Is there a complete gap above band 1 of a centred rectangular lattice with plane group cm?

An atom in the infinite continuum has H = −∇² + V with

V = −3 cos x sin y + cos 2x sin 2y.

The coordinates are the phases bᵢ·r of the conventional cell's reciprocal basis, so ∇² = ∂x² + 0.75∂y², with energies in units of ħ²b₁²/2m. Reciprocal vectors G = (h, j) have integer entries with h + j even, and |G|² = h² + 0.75j². Bound Δ = min E₂(k) − max E₁(k), over the whole Brillouin zone of the primitive cell.

Bounds are rounded outwards (lower ones down, upper ones up), and squared distances are rounded up. Percentages and bounds on Δ come from the printed numbers, unless marked “before rounding” or “by slope”.

Term by term V ≥ −(3×1 + 1×1) = −4, and subdividing the cell proves V ≥ v = −3.49. Treated as separate oscillators (uncertified), the wells give Δ ≈ 3.0.

well at (in units of π) | per primitive cell | V | curvatures κ | quanta √(2κ) | lowest level
(0, 0.64) | 1 | −3.48 | 4.35, 5.79 | 2.95, 3.40 | −0.31

Symmetry and time reversal leave 1/4 of the zone, a quadrilateral with corners Γ = (0, 0), (0, 1), (7/8, 0) and (1/8, 1), where |k|² ≤ 49/64. Plane waves up to a cutoff give upper bounds. On the rest H(k) ≥ d(G) = (|G| − |k|max)² − 3.49. If every d exceeds 1, subtracting Σ V|G⟩⟨G|V/(d − 1) over them (Schur) gives a lower matrix, whose levels below 1 are lower bounds at every k. Where a coarse search puts the edges, the two matrices give:

G² up to | waves | least d | E₁ at (0, 1) | E₂ at (0, 1)
4 | 9 | (√7 − 0.875)² − 3.49 ≈ −0.4 | ≤ −0.78, no lower bound | ≤ 0.57, no lower bound
12 | 23 | (√15.75 − 0.875)² − 3.49 ≈ 6.1 | [−0.957, −0.935] | [0.357, 0.376]
27 | 47 | (√27.75 − 0.875)² − 3.49 ≈ 15.8 | [−0.94504, −0.94475] | [0.36589, 0.36630]
52 | 99 | (√55.75 − 0.875)² − 3.49 ≈ 40.0 | [−0.94496, −0.94495] | [0.36600, 0.36601]

With 99 waves, the symmetry points and corners show that Δ ≤ 0.37 + 0.95 = 1.32:

k | levels for V = 0 | E₁ | E₂
Γ | 0, 7/4 (×4) | [−1.08, −1.07] | [0.94, 0.95]
(1/2, 1/2) | 7/16 (×2) | [−1.02, −1.01] | [0.42, 0.43]
(0, 1) | 3/4 (×2) | [−0.95, −0.94] | [0.36, 0.37]
(7/8, 0) | 0.77 (×3) | [−0.96, −0.95] | [0.37, 0.38]

In between, use that H(k) − |k|² is affine in k. Cut the domain into six cells and freeze the lowest state of each centre. Its energy is at least E₁ and convex in k, so the corners prove E₁ ≤ −0.77, as the worst cell keeps the better bound that the same test gave on a larger cell, from which it was cut:

corners | top Ritz value there | bound kept from a larger cell
Γ, (0, 1), (1/16, 1/2) | −0.93, −0.72, −1.01 | −0.77 on Γ, (0, 1), (1/8, 1)
Γ, (7/16, 0), (1/2, 1/2) | −0.98, −0.99, −0.87 | –
Γ, (1/2, 1/2), (1/16, 1/2) | −0.98, −0.87, −0.98 | –
(1/16, 1/2), (0, 1), (1/8, 1) | −0.91, −0.91, −0.91 | –
(1/16, 1/2), (1/2, 1/2), (1/8, 1) | −0.95, −0.93, −0.84 | –
(7/16, 0), (7/8, 0), (1/2, 1/2) | −0.96, −0.84, −0.92 | –

For E₂, cut the domain afresh, and in each cell add to the lower matrix a large multiple of the projector on the centre's lowest state. That has rank one, so the least eigenvalue μ is still at most E₂. For any point c, μ − |k − c|² is concave in k, so its least value at the corners bounds the whole cell. With rounded entries this gives E₂ ≥ 0.24:

corners | μ there | c | squared distance to c | least difference
Γ, (0, 1/2), (1/16, 1/2) | 0.89, 0.57, 0.55 | (1/16, 1/2) | 0.20, 0.01, 0 | 0.55
Γ, (1/2, 1/2), (1/16, 1/2) | 0.88, 0.31, 0.56 | (1/2, 1/2) | 0.44, 0, 0.20 | 0.31
Γ, (7/8, 0), (1/2, 1/2) | 0.89, 0.35, 0.34 | (0.68, 0.26) | 0.52, 0.09, 0.08 | 0.26
(0, 1/2), (0, 1), (1/16, 1/2) | 0.56, 0.26, 0.55 | (0, 1) | 0.19, 0, 0.20 | 0.26
(1/16, 1/2), (0, 1), (1/8, 1) | 0.47, 0.33, 0.34 | (0.02, 0.94) | 0.15, 0.01, 0.02 | 0.32
(1/16, 1/2), (1/2, 1/2), (1/8, 1) | 0.53, 0.41, 0.28 | (0.24, 0.85) | 0.13, 0.16, 0.04 | 0.24

Conversely, E₁ ≥ −0.94495105 at (0, 1) and E₂ ≤ 0.36600204 there too, so Δ ≤ 1.31095309. The slack is the distance to that, as a share of its size. Now bisect the worst cell repeatedly, each half keeping its parent's bound if that is better. Here the corner values and distances aren't rounded. For comparison, the last column uses only that √(E + 3.49) has slope at most 1 in k, with at least as many cells.

cells | max E₁ ≤ | min E₂ ≥ | Δ ≥ | slack | time | Δ ≥, by slope
2 + 2 | −0.61 | −0.13 | 0.48 | 63% | 32 ms | −2.84
6 + 6 | −0.77 | 0.25 | 1.02 | 22% | 0.1 s | −1.52
24 + 24 | −0.933 | 0.358 | 1.291 | 1.5% | 0.6 s | 0.15
100 + 100 | −0.94495053 | 0.36600200 | 1.31095253 | 4.3×10⁻⁵% | 2.1 s | 0.82

So 1.31095253 ≤ Δ ≤ 1.31095309, and the gap is complete. Before rounding, the cutoff's uncertainty in the two levels behind the upper bound makes up 8.5% of this interval. Discarding the cells whose bounds rule them out puts the maximum within 0.034 of (0, 1) and the minimum within 0.00027 of (0, 1), up to symmetry. The oscillator estimate is about 2.3 times the gap.

The same proof at other depths gives:

V scaled by | max E₁ | min E₂ | Δ
0.25 | [0.45, 0.46] | [0.56, 0.58] | [0.10, 0.13]
0.5 | [0.02, 0.04] | [0.60, 0.61] | [0.56, 0.59]
0.75 | [−0.45, −0.43] | [0.53, 0.54] | [0.96, 0.99]
1 | [−0.94495105, −0.94495053] | [0.36600200, 0.36600204] | [1.31095253, 1.31095309]